Seven neutrons in the 0j15/2 shell with pairing and a quadrupole force: bounds on the ground state

Seven neutrons occupy one j = 15/2 orbit, a finite basis of 16 states. In MeV,
H = −2 n₀ − 0.86 n₂ − 0.56 n₄ − 0.17 n₆ + 0.22 n₈ + 0.48 n₁₀ + 0.43 n₁₂ − 0.14 n₁₄,
where n_J counts the pairs of angular momentum J = 0, 2, …, 14. The pair energies are those of a quadrupole–quadrupole attraction, rounded, with a further 1 MeV of attraction for J = 0. Bound E, the lowest of the 468 levels with any total spin I.

After allowing for any numerical error, bounds are rounded outwards (lower ones down, upper ones up), and the certificate's collected terms down. Gaps and percentages come from the printed numbers.

⟨H⟩ depends only on the mean n_J ≥ 0, so minimizing it under any conditions that every state obeys bounds E from below. There are 7·6/2 = 21 pairs, so E ≥ 21·(−2) = −42. That minimum has n₀ = 21.

The square of the rank-k multipole operator (k = 1, …, 15) can't be negative. Recoupled into pairs, it is G_k = 7 + 2 Σ R_k(J) n_J ≥ 0, with R_k(J) = −16{15/2 15/2 J; 15/2 15/2 k} (a 6j symbol). With v particles unpaired (the seniority), the quasi-spin Casimir gives n₀ = (7 − v)(11 − v)/32. The levels divide into 1 with v = 1, 27 with v = 3, 162 with v = 5 and 278 with v = 7, so n₀ ≤ 15/8.

Of these 16 inequalities the minimum violates nine. Each step imposes the violated one that raises the bound most. Only the closest runners-up are named, and bounds come from the unrounded minima.
1. G₁₅ ≈ 7 − 2 n₀ − 1.3725 n₂ − 0.5635 n₄ − 0.1342 n₆ − 0.0175 n₈ − 0.0011 n₁₀ − 3×10⁻⁵ n₁₂ − 2×10⁻⁷ n₁₄ is −35 there. Imposing G₁₅ ≥ 0 gives E ≥ −9.45, at n₀ ≈ 3.50 and n₁₄ ≈ 17.50. In its place, G₃ (which was −35) would give −16.76, n₀ ≤ 15/8 would give −20.20 and G₁ (which was −35) would give −22.24.
2. G₄ = 7 + (529074 n₀ + 297882 n₂ − 57214 n₄ − 233478 n₆ − 82278 n₈ + 179010 n₁₀ + 85722 n₁₂ − 248430 n₁₄)/264537 is −2.43 there. Imposing G₄ ≥ 0 gives E ≥ −8.52, at n₀ ≈ 3.50, n₁₀ ≈ 1.51 and n₁₄ ≈ 15.99. In its place, G₅ (which was −15) would give −8.60, G₃ (which was −9.9) would give −8.67 and n₀ ≤ 15/8 would give −8.85.
3. G₅ = 7 − (25194 n₀ + 9386 n₂ − 8758 n₄ − 7462 n₆ + 6738 n₈ + 4914 n₁₀ − 9438 n₁₂ + 11154 n₁₄)/12597 is −14.7 there. Imposing G₅ ≥ 0 gives E ≥ −7.44, at n₀ ≈ 1.79, n₄ ≈ 6.08, n₁₂ ≈ 2.43 and n₁₄ ≈ 10.70. In its place, G₃ (which was −8.4) would give −7.53.
4. G₃ = 7 − (881790 n₀ + 642694 n₂ + 194470 n₄ − 236642 n₆ − 400722 n₈ − 164970 n₁₀ + 294294 n₁₂ + 248430 n₁₄)/440895 is −6.91 there. Imposing G₃ ≥ 0 gives E ≥ −7.27, at n₀ ≈ 2.1712, n₄ ≈ 3.5255, n₆ ≈ 4.9841, n₁₀ ≈ 2.1723 and n₁₄ ≈ 8.1469. In its place, G₁₁ (which was −1.5) would give −7.39.
5. Imposing n₀ ≤ 15/8 gives E ≥ −7.18, at n₀ = 15/8, n₄ ≈ 4.71, n₆ ≈ 4.44, n₁₀ ≈ 2.20 and n₁₄ ≈ 7.78. In its place, G₁ (which was −0.025) would give −7.27.
6. G₁ = 7 − (510 n₀ + 486 n₂ + 430 n₄ + 342 n₆ + 222 n₈ + 70 n₁₀ − 114 n₁₂ − 330 n₁₄)/255 is −1.18 there. Imposing G₁ ≥ 0 gives E ≥ −6.99, at n₀ = 15/8, n₄ ≈ 4.69, n₆ ≈ 3.38, n₈ ≈ 1.02, n₁₀ ≈ 1.85 and n₁₄ ≈ 8.18.
Now all 16 hold, and G₁₅ is no longer tight. For a certificate, subtract the conditions with rounded multipliers, collect terms, and give all 21 pairs the lowest coefficient:
H ≥ H − 0.3407 G₄ − 0.1353 G₅ − 0.5333 G₃ − 0.8997 (15/8 − n₀) − 0.3172 G₁
≥ −10.9725 + 0.1899 n₀ + 0.2391 n₂ + 0.1897 n₄ + 0.1897 n₆ + 0.1897 n₈ + 0.1897 n₁₀ + 0.4323 n₁₂ + 0.1897 n₁₄
≥ −10.9725 + 21·0.1897 ≥ −6.99.
Leaving out one group at a time, the linear program falls to −18.78 without the odd-rank G_k, to −8.03 without the even-rank G_k and to −7.26 without seniority.

Trial states in this sector bound E from above. The one of seniority 1, with n_J ≈ 1.88, 0.80, 1.45, 2.09, 2.73, 3.38, 4.02, 4.66, gives E ≤ −2.30. The best vector in 468 determinants (20 ms), with n_J ≈ 1.50, 0.60, 2.56, 2.55, 2.57, 2.40, 3.12, 5.70, gives E ≤ −3.11. The best vector's excess of 3.88 MeV over −6.99 comes from the certificate's terms (multiplier times value in the unrounded state), led by 0.3407·4.35 for G₄ (38%), 0.2426·3.12 for n₁₂ (20%), 0.5333·1.30 for G₃ (18%), 0.8997·0.377 for (15/8 − n₀) (9%) and 0.3172·1.00 for G₁ (8%).

For O of the form a†a†a† (T1) or a†a†a (T2), the three-body terms of O†O + OO† ≥ 0 cancel, which leaves 40 matrix conditions on the n_J, of size ≤ 8. Step 6 violates 28, above all T2 at rank 9/2. That one implies 16 n₀ + 21 n₂ + 25 n₄ + 23 n₆ + 10 n₈ + 14 n₁₀ + 107 n₁₂ − 77 n₁₄ ≥ 0, where step 6 has −369, and this cut alone gives −5.82. With all 40, a minimum (uncertified) has n_J ≈ 1.88, 0.41, 3.11, 2.49, 2.63, 1.81, 2.74, 5.93.
conditions | E ≥ | gap | time
sum rules | −42.00 | 898% | <1 ms
linear program | −6.99 | 90% | 2 ms
+ T1 | −4.89 | 41% | 30 ms
+ T2 | −4.48 | 32% | 70 ms
Gaps to the upper bound are shares of the 4.33 MeV of binding below 1.22, the mean energy of all states. So −4.48 ≤ E ≤ −3.11 MeV, with the lower bound from the T2 row, whose own certificate isn't printed.

At fixed I, Σ J(J + 1) n_J is fixed too, and each spin gets its own two lower bounds and upper bound. Here are eight of them.
I | levels | linear program | + T1, T2 | E ≤
1/2 | 4 | −5.53 | −3.08 | −0.99
3/2 | 10 | −6.14 | −3.71 | −1.41
5/2 | 13 | −6.12 | −3.70 | −1.70
7/2 | 17 | −6.08 | −3.68 | −1.82
9/2 | 21 | −6.03 | −3.65 | −2.37
11/2 | 24 | −5.98 | −3.61 | −2.62
13/2 | 25 | −5.91 | −3.56 | −2.81
15/2 | 29 | −6.68 | −4.07 | −3.11
The ground state lies at or below −3.11. Run on all 31 possible spins, listed or not, the linear program leaves I ≤ 39/2 for it, the least bound among the rest being −3.04 at I = 41/2. Adding T1 and T2 leaves 3/2 ≤ I ≤ 21/2, the least bound among the rest being −3.08 at I = 23/2. The least of all the spins' bounds, at I = 15/2, sharpens the result to E ≥ −4.07 MeV.